Entropy of a four-state model with exclusions on the square lattice

Each site of the infinite square lattice is in one of the states a, b, c, d. Nearest neighbours may not form the pairs ad, bc, cd or dd, in either order. All allowed configurations have weight 1. Bound κ = lim Z^(1/N), where Z sums these weights on a rectangle of N sites with free boundaries. The entropy per site is ln κ.

Bounds are rounded outwards (lower ones down, upper ones up), and the gaps between them come from the printed numbers.

Let λₙ and μₙ be the growth factors of Z per row on an open strip and on a cylinder, with rows of n sites. Building Z column by column instead uses a matrix S that is symmetric, because the weights are mirror symmetric. Rayleigh's principle for S, with half of a strip as trial vector, gives κ^(n−m) ≥ λₙ/λₘ for odd m < n, and tr Sⁿ gives κⁿ ≤ μₙ for even n (Calkin–Wilf).

Each growth factor is the top eigenvalue of a transfer matrix T. Rows equivalent under spatial symmetry form one class. Entry (i, j) sums the weights of all rows of class j that can follow one of class i. Rows that are forbidden, or that nothing can follow, are left out.

Strip of 1, on a, b, c, d: T = [1 1 1 0; 1 1 0 1; 1 0 1 0; 0 1 0 0] has the characteristic factor x³ − 3x² + 3, so λ₁ ≈ 2.5321.
Strip of 2, on aa, ab, ac, bb, bd, cc: T = [1 2 2 1 0 1; 1 2 1 1 1 0; 1 1 2 0 0 1; 1 2 0 1 2 0; 0 1 0 1 1 0; 1 0 2 0 0 1] maps (44, 37, 31, 34, 16, 24) to (238, 199, 167, 184, 87, 130), so 199/37 ≤ λ₂ ≤ 87/16. Numerically, λ₂ ≈ 5.3973. Closing it changes nothing, so μ₂ = λ₂.
Strip of 3, on aaa, aab, aac, aba, abb, abd, aca, acc, bab, bac, bbb, bbd, bdb, cac, ccc, dbd: T = [1 2 2 1 2 0 1 2 1 2 1 0 0 1 1 0; 1 2 1 1 2 1 1 1 1 1 1 1 0 0 0 0; 1 1 2 1 1 0 1 2 0 1 0 0 0 1 1 0; 1 2 2 1 2 0 0 0 1 2 1 0 1 1 0 0; 1 2 1 1 2 1 0 0 1 1 1 1 1 0 0 0; 0 1 0 0 1 0 0 0 1 1 1 0 1 0 0 0; 1 2 2 0 0 0 1 2 1 2 0 0 0 1 1 0; 1 1 2 0 0 0 1 2 0 1 0 0 0 1 1 0; 1 2 0 1 2 2 1 0 1 0 1 2 0 0 0 1; 1 1 1 1 1 1 1 1 0 1 0 0 0 0 0 0; 1 2 0 1 2 2 0 0 1 0 1 2 1 0 0 1; 0 1 0 0 1 0 0 0 1 0 1 1 1 0 0 0; 0 0 0 1 2 2 0 0 0 0 1 2 0 0 0 1; 1 0 2 1 0 0 1 2 0 0 0 0 0 1 1 0; 1 0 2 0 0 0 1 2 0 0 0 0 0 1 1 0; 0 0 0 0 0 0 0 0 1 0 1 0 1 0 0 0] maps (45, 37, 31, 38, 33, 15, 33, 25, 33, 24, 32, 14, 17, 23, 20, 7) to (524, 430, 365, 438, 389, 176, 388, 294, 386, 281, 370, 166, 201, 271, 233, 82), so 438/38 ≤ λ₃ ≤ 166/14. Numerically, λ₃ ≈ 11.695.
Cylinder of 3, on aaa, aab, aac, abb, acc, bbb, bbd, ccc: T = [1 3 3 3 3 1 0 1; 1 3 2 3 1 1 1 0; 1 2 3 1 3 0 0 1; 1 3 1 3 0 1 2 0; 1 1 3 0 3 0 0 1; 1 3 0 3 0 1 3 0; 0 1 0 2 0 1 2 0; 1 0 3 0 3 0 0 1] maps (53, 43, 39, 38, 31, 36, 18, 27) to (569, 459, 414, 407, 333, 386, 191, 290), so 191/18 ≤ μ₃ ≤ 333/31. Numerically, μ₃ ≈ 10.688.
Cylinder of 4, on aaaa, aaab, aaac, aabb, aacc, abab, abac, abbb, abdb, acac, accc, bbbb, bbbd, bdbd, cccc: T = [1 4 4 4 4 2 4 4 0 2 4 1 0 0 1; 1 4 3 4 2 2 3 4 1 1 1 1 1 0 0; 1 3 4 2 4 1 3 1 0 2 4 0 0 0 1; 1 4 2 4 1 2 2 4 2 0 0 1 2 0 0; 1 2 4 1 4 0 2 0 0 2 4 0 0 0 1; 1 4 2 4 0 2 2 4 2 1 0 1 2 1 0; 1 3 3 2 2 1 3 1 1 1 1 0 0 0 0; 1 4 1 4 0 2 1 4 3 0 0 1 3 1 0; 0 1 0 2 0 1 1 3 2 0 0 1 2 1 0; 1 2 4 0 4 1 2 0 0 2 4 0 0 0 1; 1 1 4 0 4 0 1 0 0 2 4 0 0 0 1; 1 4 0 4 0 2 0 4 4 0 0 1 4 2 0; 0 1 0 2 0 1 0 3 2 0 0 1 3 1 0; 0 0 0 0 0 1 0 2 2 0 0 1 2 1 0; 1 0 4 0 4 0 0 0 0 2 4 0 0 0 1] maps (21, 17, 15, 15, 12, 15, 12, 14, 7, 12, 10, 14, 7, 4, 9) to (478, 390, 348, 343, 275, 347, 265, 322, 162, 275, 231, 313, 157, 89, 202), so 265/12 ≤ μ₄ ≤ 348/15. Numerically, μ₄ ≈ 22.880.

Each eigenvalue lies between a Rayleigh quotient and the largest ratio (Tv)ᵢ/vᵢ of a positive vector (Collatz–Wielandt), and what follows uses those enclosures unrounded, or the exact values. The table takes the best m, and gives the least gap so far in ln κ over the entropy, Δ ≈ 0.775 per site. The time at n = 5 includes finding μ₅.
n | m | κ ≥ | κ ≤ | gap/Δ | time
2 | 1 | 2.1315 | 2.3233 | 11% | <0.01 s
3 | 1 | 2.1491 | – | 10% | <0.01 s
4 | 3 | 2.1703 | 2.1871 | 0.99% | <0.01 s
5 | 3 | 2.1706 | – | 0.98% | 0.02 s
6 | 5 | 2.1710 | 2.1745 | 0.21% | 0.06 s
7 | 5 | 2.1711 | – | 0.20% | 0.05 s
8 | 7 | 2.17112 | 2.17200 | 0.052% | 1 s
9 | 7 | 2.17112 | – | 0.052% | 2 s

Altogether 2.17112 ≤ κ ≤ 2.17200, so 0.77524 ≤ ln κ ≤ 0.77565. With activities exp(∓0.05) for state a, μ₈ gives κ ≤ 2.11568 and κ ≤ 2.23194. By convexity, with κ ≥ 2.17112, its share ρ of the sites obeys 0.517 ≤ ρ ≤ 0.553.